Spectral gap of a quantum graph with eight vertices and eleven wires

The wires are AB, AD, AE, BC, CF, CG, EG, FH of length 1; BE, DF, DG of length 2. The Hamiltonian is −d²/dx², with ψ continuous and outgoing slopes that add up to zero at each vertex, so λ₁ = 0. Bound the gap λ₂. Which wire's length matters most?

Bounds are rounded outwards (lower ones down, upper ones up). Percentages and ratios come from the printed bounds.

Cutting FH disconnects the graph, so rearrangement compares it only with an interval of the same length 14 (Nicaise): λ₂ ≥ π²/196 ≥ 0.0503.

From above, take ψ linear on each wire, with A = −3, B = −3, C = 1, D = 0, E = −4, F = 7, G = −2, H = 10.

wire | ℓ | ∫ψ′² | ∫ψ | ∫ψ²
AB | 1 | 0 | −3 | 9
AD | 1 | 9 | −3/2 | 3
AE | 1 | 1 | −7/2 | 37/3
BC | 1 | 16 | −1 | 7/3
BE | 2 | 1/2 | −7 | 74/3
CF | 1 | 36 | 4 | 19
CG | 1 | 9 | −1/2 | 1
DF | 2 | 49/2 | 7 | 98/3
DG | 2 | 2 | −2 | 8/3
EG | 1 | 4 | −3 | 28/3
FH | 1 | 9 | 17/2 | 73
all | 14 | 111 | −2 | 189

With its mean removed, λ₂ ≤ 111/(189 − (−2)²/14) = 777/1321 ≤ 0.5882.

On all such functions, ∫ψ′² − 0.57∫ψ² has the diagonal (2.43, 1.74, 2.43, 1.05, 1.74, 1.74, 1.74, 0.81) and the off-diagonals −1.095 for ℓ = 1 and −0.69 for ℓ = 2. Of its pivots 2.43, 1.25, 1.47, 0.233, −7.51, 1.78, 3.26, 0.031, one is negative, so these functions' gap exceeds 0.57. The rest of a general ψ vanishes at the vertices, adds its energy without a cross term, and costs at least π²/4. By Cauchy–Schwarz, 1/λ₂ ≤ 1/0.57 + 4/π², so λ₂ ≥ 0.4630. Dividing the wires into equal elements, the same two arguments give:

length | nodes | lower | upper | width/upper | time
1 | 11 | 0.527 | 0.558 | 5.6% | 1 ms
1/2 | 25 | 0.5321 | 0.5394 | 1.4% | 1 ms
1/4 | 53 | 0.5331 | 0.5350 | 0.36% | 3 ms
1/8 | 109 | 0.53334 | 0.53380 | 0.086% | 6 ms

On a wire of length ℓ, a solution of energy k² is fixed by its end values, which allows an exact count. The number of levels below k² is Σ⌊kℓ/π⌋ plus the number of negative Gaussian pivots of the vertex matrix with diagonal Σ cot kℓ and off-diagonals −1/sin kℓ.

Here every kℓ is below π, so only the pivots count.

k | pivots, A to H | count
0.73036 | 3.35, 1.67, 2.01, 0.218, −15.9, 2.30, 4.30, 7.2×10⁻⁶ | 1
0.73037 | 3.35, 1.67, 2.01, 0.218, −15.9, 2.30, 4.30, −4.4×10⁻⁵ | 2

The count alone gives 0.533425 ≤ λ₂ ≤ 0.533441, and its lower bound is 11 times the first one.

Shortening a wire cannot lower λ₂. Here each in turn loses a length of 1/2.

wire | trial ψ at its vertices | new λ₂ ≥ | new λ₂ ≤ | change of midpoint
DF | 0, 7 | 0.59584 | 0.59585 | +12%
CF | 1, 7 | 0.66205 | 0.66206 | +24%
BC | −3, 1 | 0.57691 | 0.57692 | +8.2%
AD | −3, 0 | 0.56710 | 0.56711 | +6.3%
CG | 1, −2 | 0.55153 | 0.55154 | +3.4%
FH | 7, 10 | 0.62824 | 0.62825 | +18%
DG | 0, −2 | 0.53796 | 0.53797 | +0.85%
EG | −4, −2 | 0.56097 | 0.56098 | +5.2%
AE | −3, −4 | 0.55453 | 0.55454 | +4.0%
BE | −3, −4 | 0.55987 | 0.55989 | +5.0%
AB | −3, −3 | 0.54431 | 0.54432 | +2.0%

Among these, the largest rise is 24%, for CF.